Weighted Anderson clusters for a spin-(½, 1, 1, 3/2) Heisenberg strip with four sites and two triangles per cell

Each cell n ∈ ℤ has spins aₙ, bₙ, cₙ and dₙ of lengths ½, 1, 1 and 3/2 (ħ = 1), and

H = Σₙ [−aₙ·bₙ − aₙ·cₙ − aₙ·dₙ − dₙ·aₙ₊₁ − bₙ·cₙ + 0.5 dₙ·dₙ₊₁].

Bound the ground-state energy per cell, e, by sharing each coupling among its copies in a finite cluster, equally and then optimally.

Gaps come from the printed, rounded bounds. A tiny safety margin can put a bound just below a level that is a round number.

If the translates of K add up to H, then e is at least K's lowest level. All bounds are verified and rounded outwards. On the consecutive sites d₁, a₂, b₂, c₂, d₂, a₃ (written d₁…a₃), equal shares give

K = −a₂·b₂ − a₂·c₂ − a₂·d₂ − (1/2) (d₁·a₂ + d₂·a₃) − b₂·c₂ + (1/2) d₁·d₂.

The lowest sectors of K begin at −4.037 for total spin 2 (29 multiplets), −4.3535 for 3 (23), −4.095 for 4 (13) and −3.460 for 5 (5). So e ≥ −4.354.

The lowest multiplet has ⟨d₁·a₂⟩ = −0.50 and ⟨d₂·a₃⟩ = 0.73. To first order, moving part of a negative coupling to a copy with a lower mean raises the level. Optimizing and rounding gives

K = −a₂·b₂ − a₂·c₂ − a₂·d₂ − d₁·a₂ − b₂·c₂ + 0.5 d₁·d₂.

The lowest sectors of K begin at −3.87500 for total spin 2, −3.875 for 3, −3.875 for 4 and −3.375 for 5. So e ≥ −3.87501. These shares leave a₃ out altogether.

Matrix-product states of bond dimension χ give e ≤ −3.577 (χ = 2), −3.616 (χ = 4), −3.627 (χ = 8) and −3.630 (χ = 16 to 48). For 8 of the 12 clusters tried, picked by their results, the table has the lower bound with equal shares, that level's total spin, and the bound with optimized shares. A gap is the distance to −3.630 as a fraction of |e| ≈ 3.630.

cluster | spins | states | equal shares | total spin | gap | optimized | gap | time
d₁…d₂ | 5 | 288 | −3.875 | degenerate | 6.7% | −3.875 | 6.7% | 0.02 s
c₁…d₂ | 6 | 864 | −3.875 | degenerate | 6.7% | −3.875 | 6.7% | 0.02 s
b₁…d₂ | 7 | 2592 | −3.87501 | degenerate | 6.7% | −3.87501 | 6.7% | 0.03 s
a₁…d₂ | 8 | 5184 | −4.317 | 5 | 19% | −3.87501 | 6.7% | 2 s
b₁…a₃ | 8 | 5184 | −4.354 | degenerate | 20% | −3.87501 | 6.7% | 0.2 s
c₁…b₃ | 8 | 5184 | −4.330 | degenerate | 19% | −3.87501 | 6.7% | 0.5 s
d₁…c₃ | 8 | 5184 | −4.317 | 5 | 19% | −3.87501 | 6.7% | 4 s
d₁…d₃ | 9 | 20736 | −3.765 | 13/2 | 3.7% | −3.744 | 3.1% | 5 s

So −3.744 ≤ e ≤ −3.630. The lower bound comes from the row d₁…d₃, by a separate certificate that is not printed.

On d₁…d₃, the rounded shares below, listed from left to right, prove e ≥ −3.745. This cluster's −3.744 in the table above uses the shares before rounding. At the optimum, some state of the lowest level gives all copies of a term one mean. The means are uncertified.

term | copies' means at equal shares | new shares | common mean at the optimum | trial state
aₙ·bₙ | 0.50, 0.50 | −0.5, −0.5 | 0.495 | 0.494
aₙ·cₙ | 0.50, 0.50 | −0.5, −0.5 | 0.495 | 0.494
aₙ·dₙ | 0.02, 0.34 | −0.57, −0.43 | 0.216 | 0.215
dₙ·aₙ₊₁ | 0.34, 0.02 | −0.43, −0.57 | 0.216 | 0.215
bₙ·cₙ | 1.00, 1.00 | −0.5, −0.5 | 1.000 | 1.000
dₙ·dₙ₊₁ | −2.81, −2.81 | 0.25, 0.25 | −2.643 | −2.427

With coupling J on dₙ·dₙ₊₁, the cluster d₁…a₃ has these rounded best shares. The upper bounds use χ ≤ 16.

J | equal-share bound | shares of dₙ·aₙ₊₁ | e ≥ | e ≤
0.25 | −3.512 | −1, 0 | −3.1875 | −3.134
0.75 | −5.220 | −1, 0 | −4.8125 | −4.269
1 | −6.102 | −1, 0 | −5.75 | −4.942
1.5 | −7.900 | −1, 0 | −7.625 | −6.320